A quantum dot of ten unit cubes in two layers

Layer 1:
· · A · ·
· B C · ·
D E F G H
· · I · ·

Layer 2:
· · · · ·
· · · · ·
· · · · ·
· · J · ·

Layers are stacked along z, with x to the right and y up the page. Bound the lowest eigenvalue λ of the continuum −∇² in the union of A to J, with ψ = 0 on its surface. Then bound the probabilities of some well-occupied cubes.

Bounds, including those on probabilities, are rounded outwards (lower ones down, upper ones up). Gaps and the probabilities' ranges come from the printed bounds.

Enlarging the dot lowers λ, so the enclosing 5×4×2 box gives λ ≥ π²(1/25 + 1/16 + 1/4) ≥ 3.479. The ball of the same volume 10, with a radius just under 1.3366, lies lower too (Faber–Krahn), so λ ≥ π²/1.3366² ≥ 5.524. Along a wall-to-wall chord of length ℓ, the kinetic energy is at least π²/ℓ² per unit probability. Summed over the axis-parallel chords through a point, 1/ℓ² is 1/25 + 1/16 + 1 = 441/400 in F; 1/25 + 1/4 + 1 = 129/100 in E; 1/16 + 1/4 + 1 = 21/16 in C and I; 1/4 + 1/4 + 1 = 3/2 in B; 1/25 + 1 + 1 = 51/25 in D, G and H; 1/16 + 1 + 1 = 33/16 in A; and no less in J. So λ ≥ 441π²/400 ≥ 10.88.

A plane section, which costs at least its own lowest level (certified separately), can replace two of the chords. Each cube then pays for its section and for the chord normal to it.

normal | sections and their lower bounds | a cheapest cube | λ ≥
x | ACFIJ 9.31; BE 12.33; D, G, H 19.73 | F: 9.31 + π²/25 | 9.70
y | DEFGH 10.26; BC, IJ 12.33; A 19.73 | F: 10.26 + π²/16 | 10.87
z | ABCDEFGHI 3.99; J 19.73 | I: 3.99 + π²/4 | 6.45

The inscribed 2×2×1 box BCEF gives λ ≤ 3π²/2 ≤ 14.81. A better trial state mixes the normalized ground states of three boxes, each extended by zero: u₁ on BCEF (2×2×1, level 14.81), u₂ on DEFGH (5×1×1, level 20.14) and u₃ on ACFI (1×4×1, level 20.36). Where they overlap, (∫uᵢuⱼ, ∫∇uᵢ·∇uⱼ) is (0.442, 5.64) for u₁u₂; (0.509, 6.60) for u₁u₃; (0.326, 3.56) for u₂u₃. These are rounded to the safe side, and ψ = 5u₁ + u₂ + u₃ has ∫ψ² ≥ 37.162 and ∫|∇ψ|² ≤ 540.27, so λ ≤ 14.54.

Hersch's method gives each shared face its own number p, and adds p∫ψ² over that face to the energy on one side and −p∫ψ² on the other, which changes nothing in total. Each cube then separates into intervals with these Robin coefficients at their ends (∞ at walls), and λ is at least the lowest cube's level. The table gives each interval's two coefficients and its ground state, with rounded constants and coordinates measured within the cube, and adds up the exact levels, each rounded down.

cube | x ends: ground state | y | z | level ≥
A | (∞, ∞): sin(πx) | (−2.5, ∞): sinh(2.46(1−y)) | (∞, ∞): sin(πz) | 9.86 − 6.08 + 9.86 = 13.64
B | (∞, −0.2): sin(1.43x) | (−0.4, ∞): sin(1.26(1−y)) | (∞, ∞): sin(πz) | 2.05 + 1.59 + 9.86 = 13.50
C | (0.2, ∞): sin(1.69(1−x)) | (−0.4, 2.5): sin(0.797(1−y) + 0.31) | (∞, ∞): sin(πz) | 2.85 + 0.63 + 9.86 = 13.34
D | (∞, −2.5): sinh(2.46x) | (∞, ∞): sin(πy) | (∞, ∞): sin(πz) | −6.08 + 9.86 + 9.86 = 13.64
E | (2.5, −0.5): sin(0.667x + 0.26) | (∞, 0.4): sin(1.79y) | (∞, ∞): sin(πz) | 0.44 + 3.20 + 9.86 = 13.50
F | (0.5, 2.5): sin(1.40(1−x) + 0.51) | (1.6, 0.4): cos(1.23y − 0.92) | (∞, ∞): sin(πz) | 1.96 + 1.51 + 9.86 = 13.33
G | (−2.5, 2.5): exp(−2.5x) | (∞, ∞): sin(πy) | (∞, ∞): sin(πz) | −6.25 + 9.86 + 9.86 = 13.47
H | (−2.5, ∞): sinh(2.46(1−x)) | (∞, ∞): sin(πy) | (∞, ∞): sin(πz) | −6.08 + 9.86 + 9.86 = 13.64
I | (∞, ∞): sin(πx) | (∞, −1.6): sinh(1.43y) | (∞, 2.5): sin(2.38z) | 9.86 − 2.04 + 5.66 = 13.48
J | (∞, ∞): sin(πx) | (∞, ∞): sin(πy) | (−2.5, ∞): sinh(2.46(1−z)) | 9.86 + 9.86 − 6.08 = 13.64

Hence λ ≥ 13.33, set by F, which beats the planes' 10.87. Subdividing tightens this. Each row below uses the optimal p on its grid for the lower bound, and Rayleigh–Ritz with piecewise triquadratic functions for the upper one. Graded parts grow as 1:3:5 from both ends.

parts per side | numbers p | functions | lower | upper | gap/upper | time
1 | 10 | 21 | 13.43 | 14.12 | 4.9% | 10 ms
2 equal | 160 | 363 | 13.56 | 13.99 | 3.1% | 30 ms
4 equal | 1600 | 3927 | 13.71 | 13.89 | 1.3% | 0.3 s
4 graded | 1600 | 3927 | 13.76 | 13.89 | 0.94% | 0.3 s
6 graded | 5760 | 14531 | 13.811 | 13.870 | 0.43% | 1.7 s

Add a potential ±v where the ground state has probability P. As a trial state it gives λ(±v) ≤ λ ± vP, so with λ ≤ 13.870, Hersch's lower bounds on λ(+v) and λ(−v) confine P.

place | v | λ(+v) ≥ | λ(−v) ≥ | proved range of P | best trial state
F | 2 | 14.342 | 12.964 | 23.6% to 45.3% | 33.5%
E | 2 | 14.136 | 13.242 | 13.3% to 31.4% | 22.3%
C | 2 | 14.131 | 13.246 | 13.0% to 31.2% | 22.2%